Which operators carry a lower bound: 4 electrons in 4 orbitals of pyridazine

Pyridazine (C₄H₄N₂, SMILES c1ccnnc1, with its heavy atoms numbered from the left). Bond lengths in Å: C1–C2 1.38; C2–C3 1.39. We keep 4 electrons in 4 localized RHF/6-31G orbitals, and freeze the other 38. Filled in the mean field: 1 = σ(C2–C3), 2 = π(C1–C2–C3). Empty: 3 = π*(C1–C2–C3), 4 = σ*(C2–C3).

Let a_p and b_p remove an up and a down electron from orbital p, and E_pq = a_p†a_q + b_p†b_q. Then H = Σ h_pq E_pq + ½ Σ (pq|rs) (E_pq E_rs − δ_qr E_ps) is defined by these rounded integrals, with h_pq = h_qp and (pq|rs) = (qp|rs) = (rs|pq). Any others are set to zero. That can drop small repulsion integrals, apart from their mean field, which we add to h. With that and the rounding, this H is only a model of the active space. Energies are in millihartree.
h11 = −2428, h22 = −1635, h33 = −1331, h44 = −1224, h14 = −69, h23 = 203
(11|11) = 742, (11|22) = 420, (11|33) = 437, (11|44) = 670, (22|22) = 388, (22|33) = 405, (22|44) = 412, (33|33) = 443, (33|44) = 441, (44|44) = 658
(12|12) = 37, (13|13) = 20, (14|14) = 150, (23|23) = 99, (24|24) = 17, (34|34) = 28
(11|14) = −3, (11|23) = −84, (22|14) = 40, (22|23) = −51, (33|14) = 57, (33|23) = −62, (44|14) = −2, (44|23) = −82
(12|13) = −15, (12|24) = 8, (12|34) = −28, (13|24) = −17, (13|34) = 15, (14|23) = −65, (24|34) = −11

E₀ is the lowest energy of this finite-basis H for 4 electrons with total spin 0. ⟨H⟩ is linear in the moments γ_pq = ⟨E_pq⟩ and Γ(pq|rs) = ⟨E_pq E_rs⟩ − δ_qr γ_ps, the spin-free one- and two-electron reduced density matrices (RDMs). As H is real, we can take the state to be real, with γ_pq = γ_qp and Γ(pq|rs) = Γ(rs|pq) = Γ(qp|sr). Minimizing ⟨H⟩ over all values of the moments that meet a chosen set of necessary conditions is a semidefinite program, and gives a lower bound (the variational 2-RDM method, or bootstrap).

Our operators are the excitations E_pq, the triplet excitations M_pq = √6 b_p†a_q, the singlet pairs S_pq = b_q a_p + b_p a_q, the triplet pairs T_pq = √6 a_q a_p, the hole pairs S† and T†, and c_p = √2 a_p and c†. The square roots only clear fractions. Averaging a state over all directions of its spin leaves γ and Γ unchanged, so we always do so, for trial states too. Then γ and Γ determine the averages of our operators' products. Normal ordering gives
⟨E_pq†E_rs⟩ = δ_pr γ_qs + Γ(qp|rs)
⟨M_pq†M_rs⟩ = 3δ_pr γ_qs − Γ(qp|rs) − 2Γ(qs|rp)
⟨S_pq†S_rs⟩ = Γ(pr|qs) + Γ(ps|qr)
⟨T_pq†T_rs⟩ = Γ(pr|qs) − Γ(ps|qr)
For holes, add 2δ_pq w_rs + 2δ_rs w_pq − δ_ps w_rq − δ_rq w_ps to each Γ(pq|rs), where w = δ − γ.

The N-representability conditions that we impose are:
- Sum rules, two for the number of electrons and one for the total spin: R = Σ γ_pp − 4, R_pq = Σ_r Γ(pq|rr) − 3γ_pq and V_pq = Σ_r Γ(pr|rq) are zero.
- Box bounds: 0 ≤ γ_pp ≤ 2, 0 ≤ Γ(pp|qq) ≤ 4, and any other γ is within ±1 and Γ within ±2.
- ⟨A†A⟩ ≥ 0 for each single operator A above.
- The square O†O has ⟨O†O⟩ ≥ 0 for every real combination O of the operators in a chosen basis, so that their moment matrix ⟨A†B⟩ is positive semidefinite. It has a block for each type of operator, and the constant 1 counts as type E. Complete blocks give the P (S, T), Q (S†, T†) and G (E, M) conditions.

This H is small enough to diagonalize, so we do that first. To make a trial state, we take the main kets of the exact lowest state, and optimize and round their amplitudes. This trial state, which we don't normalize, gives an upper bound. In its kets, pq creates the singlet pair a_p†b_q† + a_q†b_p†, and pp creates a_p†b_p†.
ψ = 200|11 22⟩ − 24|11 33⟩ − 12|22 44⟩ + 4|14 23⟩ − 3|12 34⟩ − 2|22 33⟩ + 2|33 44⟩
Its energy is U ≈ −5418.306, and its correlation energy, counted from its first ket, is 28. The orbitals hold 1.99, 1.97, 0.03 and 0.01 electrons. By the gap we mean U minus the lower bound, and by a gain or loss a rise or fall of the lower bound. We also use E₀ to judge our progress and decide when to stop.

We start with all 73 operators in the basis. The bound is then −5419.351, and the gap is 1.045. Adding the T1 and T2 conditions as well, ⟨O†O + OO†⟩ ≥ 0 for every cubic O, would leave 0.149. The question is which of our operators the bound needs, if we let the gap grow to a limit of about 10. Choices are made before rounding, and ties or very near ties are broken arbitrarily. Gains, losses and computed bounds follow from the rounded gaps, so a very small gain or loss shows as zero. Moments, matrix entries, weights and other diagnostics are each rounded from unrounded values, so they can disagree in the last digits, or show as zero when small. Numbers are computed in floating point unless they are called proved. Proved bounds are rounded outwards, and the windows between them come from the printed numbers, as do percentages. By the minimizer we mean the optimal moments, taken near their analytic centre if they aren't unique.

Leaving aside the smallest blocks:
block | operators | gap without it | gap with no other block
E | 17 | 43.2 | 24.51
M | 16 | 3.05 | 48.7
S | 10 | 1.757 | 510
S† | 10 | 1.917 | 495
T | 6 | 1.045 | 2566
T† | 6 | 1.045 | 2566

The dual solution is a certificate: it writes ⟨H⟩ as the bound plus nonnegative terms, such as weighted squares. A term's slack is its value in ψ, so the slacks add up to the gap and show where the bound, or ψ, falls short. In a tight certificate, an operator's square can therefore have a large weight only if the operator nearly annihilates ψ. A certificate's split into squares isn't unique, so squares that we quote in different places can come from different splits.

These are some of the certificate's main squares:
weight | operator | slack
562 | E14 − 0.16 E23 + 0.08 E41 − 0.07 E32 + … | 0.14
194 | E23 + 0.43 E22 + 0.43 E33 − 0.86 + … | 0.11
136 | E22 + E33 − 2 | 0.05
117 | M14 − 0.27 M23 − 0.25 M33 − 0.21 M22 + … | 0.08
100 | E12 − 0.56 E43 + 0.42 E34 − 0.28 E21 + … | 0.27
32 | S11† + 0.71 S22† − 0.18 S23† + 0.13 S14† + … | 0.03
23 | S33 + 0.84 S44 − 0.29 S23 + 0.28 S14 + … | 0.03
To see why E14 and E41 go together, note that E14|22 44⟩ = E41|11 22⟩. These kets have amplitudes −12 and 200 in ψ, so they cancel in E14 + 0.06 E41. Its square averages to 0.0060 in ψ, against 0.013 for E14 alone.
The sum E22 + E33 counts the electrons in π(C1–C2–C3) and π*(C1–C2–C3) together, and that number fluctuates much less than its parts: its variance is 0.00039 in ψ, against 0.059 for E22 alone.
The sum E22 + E33 counts the electrons in π(C1–C2–C3) and π*(C1–C2–C3) together, and that number fluctuates much less than its parts: its variance is 0.00039 in ψ, against 0.060 for E33 alone.

Losses from leaving out sum rules instead: the R_pp → 0.000; the other R_pq → 0.000; the spin rules → 0.001; all but R → 0.006.

We first remove the whole of blocks T†, c and c†, which leaves a gap of 1.045. We then try removing each operator in turn, and drop E31, E42, E44, M11, M12, M13, M21, M22, M24, M31, M34, M42, M43, M44, S13, S14, S24, S12†, S13†, S14†, S23†, S24†, S34†, T12, T13, T24 and T34, which add little. That leaves a gap of 1.076. From here we remove one operator at a time. Removing an operator is like adding an infinite ε to its diagonal entry in the moment matrix. As ε grows, the bound falls at the rate Z, the operator's diagonal entry in the certificate's Gram matrix. But Z shrinks as other operators take over, at first over the range r = −Z/(dZ/dε). So Zr is a rough guide to the loss. It is usually too low, and far too low if the others can't take over fully. One extra solve gives Z and r for every operator, from the interior-point solver's Hessian on the central path at a barrier weight of gap/200. The first time, we try every removal by solving again. After that we try the four with the least Zr, five at random, and those that lost least when last tried. We take the one that loses least, and the tables show it with a random sample of the others that we tried.

Next we remove S23, which leaves a gap of 1.096.

With 31 operators left, the gap is 1.096. We try 8 removals.
operator | Z | r | Zr | loss
E11 | 0.28 | 0.023 | 0.006 | 11.99
E43 | 30 | 0.0040 | 0.12 | 44.4
M14 | 94 | 0.0033 | 0.31 | 2.66
M33 | 1.0 | 0.0084 | 0.008 | 0.056
S12 | 0.025 | 0.84 | 0.021 | 0.048
S33 | 21 | 0.0025 | 0.053 | 0.864
S34 | 10 | 0.0081 | 0.081 | 0.048
S22† | 16 | 0.0036 | 0.058 | 1.031
We remove S12, which takes a singlet pair from σ(C2–C3) and π(C1–C2–C3).
The new minimizer has Γ(34|43) = −0.0024 (0.0011 in ψ; coefficient 28 in ⟨H⟩, counting every term with this moment) and Γ(33|44) = 0.0024 (0.0040 in ψ). For A = S34 and B = S12,
⟨A†A⟩ = Γ(33|44) + Γ(34|43) = 0
⟨A†B⟩ = Γ(13|24) + Γ(14|23) = 0.090, ⟨B†B⟩ = Γ(11|22) + Γ(12|21) = 1.95
So O = A − 0.05B has ⟨O†O⟩ = −0.0041, against 0.00011 in ψ.

Next we remove S34, which leaves a gap of 1.144.

With 29 operators left, the gap is 1.144. We try 9 removals, and show 6.
operator | Z | r | Zr | loss
E11 | 0.29 | 0.024 | 0.007 | 12.00
E41 | 3.7 | 2.0 | 7.4 | 12.23
M32 | 0.48 | 0.31 | 0.15 | 10.93
M33 | 1.0 | 0.0081 | 0.008 | 0.052
S11 | 0.19 | 0.42 | 0.080 | 0.382
S44† | 0.25 | 0.46 | 0.12 | 0.461
We remove M33, which flips the spin in π*(C1–C2–C3).
The new minimizer has Γ(13|34) = −0.007 (0.000 in ψ; coefficient 30 in ⟨H⟩) and Γ(33|33) = 0.033 (0.029 in ψ). For A = M14, B = M33 and C = M41,
⟨A†A⟩ = 3γ44 − 2Γ(11|44) − Γ(14|41) = 0.029
⟨A†B⟩ = −2Γ(13|34) − Γ(14|33) = 0.015, ⟨B†B⟩ = 3γ33 − 3Γ(33|33) = 0.007
⟨A†C⟩ = −3Γ(14|14) = 0.41, ⟨B†C⟩ = −2Γ(13|34) − Γ(14|33) = 0.01, ⟨C†C⟩ = 3γ11 − 2Γ(11|44) − Γ(14|41) = 5.96
So O = A − 0.8B − 0.07C has ⟨O†O⟩ = −0.018, against 0.0089 in ψ.

With 28 operators left, the gap is 1.196. We try 9 removals, and show 8.
operator | Z | r | Zr | loss
E11 | 0.30 | 0.024 | 0.007 | 12.00
E22 | 96 | 0.0024 | 0.23 | 1.387
E43 | 29 | 0.0028 | 0.081 | 44.4
S11 | 0.17 | 0.45 | 0.077 | 0.334
S33 | 23 | 0.0029 | 0.067 | 0.837
S44 | 30 | 0.0021 | 0.063 | 1.034
S22† | 13 | 0.0043 | 0.056 | 1.027
S44† | 0.31 | 0.51 | 0.16 | 0.528
We remove S11, which takes a singlet pair from σ(C2–C3).
The new minimizer has Γ(34|34) = −0.0020 (0.0012 in ψ; coefficient 28 in ⟨H⟩), Γ(24|24) = −0.024 (0.000 in ψ; coefficient 17 in ⟨H⟩), Γ(14|14) = −0.138 (−0.120 in ψ; coefficient 150 in ⟨H⟩), Γ(11|11) = 1.99, Γ(12|12) = 0.01, Γ(13|13) = −0.039, Γ(22|22) = 1.96, Γ(23|23) = −0.249, Γ(33|33) = 0.034 and Γ(44|44) = 0.0099. For O = S44 + 0.9 S33 + 0.1 S11 + 0.1 S22,
⟨O†O⟩ = 2Γ(44|44) + 1.62Γ(33|33) + 0.02Γ(11|11) + 0.02Γ(22|22) + 3.6Γ(34|34) + 0.4Γ(14|14) + 0.4Γ(24|24) + 0.36Γ(13|13) + 0.36Γ(23|23) + 0.04Γ(12|12) = 0.154 (diagonal) − 0.175 (cross terms) = −0.021, against 0.0041 in ψ.

With 27 operators left, the gap is 1.530. We try 13 removals, and show 8.
operator | Z | r | Zr | loss
1 | 451 | 0.0012 | 0.54 | 2.15
E21 | 24 | 0.0058 | 0.14 | 61.0
E23 | 195 | 0.066 | 13 | 47.1
E24 | 73 | 0.0095 | 0.69 | 77.7
S22 | 0.46 | 0.90 | 0.41 | 0.700
S44 | 7.7 | 0.048 | 0.37 | 0.700
S22† | 22 | 0.015 | 0.33 | 1.84
T23 | 48 | 0.0055 | 0.26 | 1.192
We remove S22, which takes a singlet pair from π(C1–C2–C3).
The new minimizer has Γ(24|24) = −0.09 (0.00 in ψ; coefficient 17 in ⟨H⟩), Γ(34|34) = −0.011 (0.001 in ψ; coefficient 28 in ⟨H⟩), Γ(22|22) = 1.96, Γ(23|23) = −0.25, Γ(33|33) = 0.037 and Γ(44|44) = 0.010. For O = S33 + S44 + 0.2 S22,
⟨O†O⟩ = 2Γ(33|33) + 2Γ(44|44) + 0.08Γ(22|22) + 4Γ(34|34) + 0.8Γ(23|23) + 0.8Γ(24|24) = 0.074 + 0.020 + 0.157 − 0.044 − 0.200 − 0.072 = −0.065, against 0.044 in ψ.

Next we remove these, with the gap after each: S33 → 2.230; S44 → 2.230.

With 24 operators left, the gap is 2.230. We try 12 removals, and show 8.
operator | Z | r | Zr | loss
1 | 633 | 0.0017 | 1.1 | 2.71
E14 | 531 | 0.14 | 74 | 55.8
E34 | 17 | 0.0026 | 0.044 | 107.3
E41 | 3.7 | 2.0 | 7.4 | 11.83
E43 | 47 | 0.035 | 1.6 | 91.4
M23 | 11 | 0.043 | 0.47 | 2.48
S11† | 41 | 0.0067 | 0.27 | 40.0
T14 | 59 | 0.0011 | 0.065 | 0.492
We remove T14, which takes a triplet pair from σ(C2–C3) and σ*(C2–C3).
The new minimizer has Γ(12|43) = 0.013 (0.001 in ψ; coefficient −56 in ⟨H⟩), Γ(11|44) = 0.002, Γ(13|42) = 0, Γ(14|41) = 0.002, Γ(22|33) = 0.000 and Γ(23|32) = 0.000. For O = T14 − T23,
⟨O†O⟩ = [Γ(11|44) − Γ(14|41)] + [Γ(22|33) − Γ(23|32)] − 2[Γ(12|43) − Γ(13|42)] = 0.000 + 0.000 − 0.026 = −0.026, against 0.0015 in ψ.

Next we remove T23, which leaves a gap of 2.722.

With 22 operators left, the gap is 2.722. We try 10 removals, and show 7.
operator | Z | r | Zr | loss
1 | 679 | 0.0021 | 1.4 | 2.80
E11 | 1.0 | 0.020 | 0.020 | 12.00
E21 | 13 | 0.019 | 0.25 | 60.3
E24 | 99 | 0.00079 | 0.078 | 144.0
E41 | 3.9 | 2.0 | 7.8 | 11.80
M23 | 13 | 0.047 | 0.61 | 2.16
M32 | 0.39 | 4.6 | 1.8 | 10.37
We remove M23, which moves an electron from π*(C1–C2–C3) to π(C1–C2–C3) and flips its spin. That makes M14 matter more: its loss rises from 6.78 to 68.8.
The new minimizer has Γ(13|24) = 0.11 (−0.01 in ψ; coefficient −34 in ⟨H⟩). For A = M23, B = M14, C = M32 and D = M41,
⟨A†A⟩ = 3γ33 − 2Γ(22|33) − Γ(23|32) = 0.081
⟨A†B⟩ = −2Γ(12|34) − Γ(14|32) = −0.004, ⟨B†B⟩ = 3γ44 − 2Γ(11|44) − Γ(14|41) = 0.05
⟨A†C⟩ = −3Γ(23|23) = 0.70, ⟨B†C⟩ = −2Γ(13|24) − Γ(14|23) = −0.34, ⟨C†C⟩ = 3γ22 − 2Γ(22|33) − Γ(23|32) = 5.90
⟨A†D⟩ = −2Γ(13|24) − Γ(14|23) = −0.34, ⟨B†D⟩ = −3Γ(14|14) = 0.41, ⟨C†D⟩ = −2Γ(12|34) − Γ(14|32) = 0.00, ⟨D†D⟩ = 3γ11 − 2Γ(11|44) − Γ(14|41) = 5.95
So O = A − 0.8B − 0.2C + 0.1D has ⟨O†O⟩ = −0.11, against 0.036 in ψ.

With 21 operators left, the gap is 4.88. We try 10 removals, and show 5.
operator | Z | r | Zr | loss
1 | 516 | 0.0013 | 0.67 | 4.78
E11 | 0.81 | 0.032 | 0.026 | 12.00
E22 | 126 | 0.0092 | 1.2 | 5.23
E24 | 86 | 0.0026 | 0.22 | 144.0
E32 | 6.1 | 2.2 | 13 | 34.2
We remove the constant.
The new minimizer has Γ(11|14) = −0.025 (0.000 in ψ; coefficient −6 in ⟨H⟩) and γ14 = 0.021 (0.000 in ψ; coefficient −138 in ⟨H⟩). For A = E14, B = E23, C = E11 and D = 1,
⟨A†A⟩ = γ44 + Γ(14|41) = 0.021
⟨A†B⟩ = Γ(14|32) = −0.028, ⟨B†B⟩ = γ33 + Γ(23|32) = 0.047
⟨A†C⟩ = γ14 + Γ(11|14) = −0.004, ⟨B†C⟩ = Γ(11|23) = −0.010, ⟨C†C⟩ = γ11 + Γ(11|11) = 3.95
⟨A†D⟩ = γ14 = 0.021, ⟨B†D⟩ = γ23 = 0.006, ⟨C†D⟩ = γ11 = 1.979, ⟨D†D⟩ = 1
So O = A + 0.6B + 0.47C − 0.9D has ⟨O†O⟩ = −0.041, against 0.0075 in ψ.

Every removal that we try now would take the gap past our limit, so we stop. A check of all the removals shows that the cheapest, of M41, would raise it to 14.42. We end with these 20 operators, for which the bound is −5427.97 and the gap is 9.66:
Block E: all but the constant, E31, E42 and E44
Block M: M14, M32, M41
Block S†: S11†, S22†, S33†, S44†

Losses don't add. Two operators that can stand in for each other lose more together than the sum, and two that need each other lose less. We try a random 40 of the 144 pairs that share an orbital or a block. These are the three that lose most relative to the sum, the two that lose least, and two more at random:
A | B | without A | without B | without both
E11 | E12 | 12.40 | 120.7 | 222.4
E12 | E14 | 120.7 | 239.6 | 343
E12 | E21 | 120.7 | 150.7 | 494
E12 | E22 | 120.7 | 9.66 | 226.9
E21 | E24 | 150.7 | 310 | 371
E21 | E32 | 150.7 | 36.2 | 182.4
E34 | S44† | 183.5 | 34.2 | 230.2

For comparison, a greedy search upwards from an empty basis picks these, with the gap after each: S12, S13, S24 and S34 → 1516; S11†, S22†, S33† and S44† → 897; S23† → 751; S14† → 504; E14, E23 and E32 → 183.0; E22 → 144.8; E21, E34 and E43 → 59.3; E44 → 38.1; E41 → 27.46; E33 → 16.03.

For a proof in whole numbers, we take the conditions that we chose, and leave out operators or split blocks wherever that loses little. We then search for whole numbers near their sum-of-squares certificate for 20⟨H⟩, by lattice reduction and simulated annealing, having found nothing good enough for 2⟨H⟩, 4⟨H⟩ or 10⟨H⟩. Each Gram matrix Z below is given by its lower triangle. It is positive semidefinite, since in Gaussian elimination every pivot is positive, and so Σ Z_AB ⟨A†B⟩ ≥ 0.

E14: 8244
E23: −1205 3874
E33: 336 −130 1068
E22: 33 46 847 702
E11: −28 −35 −847 −699 697
E32: −743 636 −38 6 −5 143
E41: 769 −387 28 −9 8 −108 93
Pivots: 8244, 3698, 1053, 20, 0.57, 0.71, 0.10

E12: 2676
E24: 160 2314
E13: −868 −340 1807
E21: −754 976 −300 797
E43: −351 −220 1116 −241 752
E34: −319 −788 300 −235 250 456
Pivots: 2676, 2304, 1489, 15, 17, 18

M14: 2686
M41: −207 16
M32: 170 −13 11
Pivots: 2686, 0.05, 0.02

S22†: 1014
S11†: 562 397
S33†: 177 100 31
S44†: 85 55 15 8
Pivots: 1014, 86, 0.06, 0.14

Single squares, with |O|² = O†O: 1280|T14†|²
Sum rules: −23668 R + 6986 R11 + 1552 R14 + 2826 R22 − 3280 R23 + 3448 R33 + 5372 R44 − 1057 V11 − 1632 V14 − 1676 V22 + 1136 V23 − 350 V33 − 298 V44
Subtract the averages of all these from 20⟨H⟩. For example, these coefficients of 20⟨H⟩ split as follows:
Γ(12|21): 740 = 3473 (E) − 2733 (sum rules)
Γ(14|14): 3000 = 1538 (E) + 1242 (M) + 220 (S†)
Γ(14|23): −2600 = −2260 (E) − 340 (M)
Γ(14|32): −2600 = −2626 (E) + 26 (M)
Γ(23|23): 1980 = 1272 (E) + 708 (S†)
The remainder is −108152 − 141γ11 − 52γ22 + 15γ33 + 104γ44 − 14Γ(11|22) + 5166Γ(11|44) + 154Γ(22|33) + 42Γ(22|44) + 202Γ(33|33) + 1490Γ(44|44), which by the box bounds is at least −108594.
So E₀ ≥ −108594/20. The computed bound was −5427.97, so this shorter proof gives up 1.73.

With the trial state, we have proved −5429.70 ≤ E₀ ≤ −5418.30, a window of 11.40, or 41% of ψ's correlation energy. Our earlier diagonalization gave E₀ ≈ −5418.45, so the lower bound is off by 11.25 and the upper by 0.15.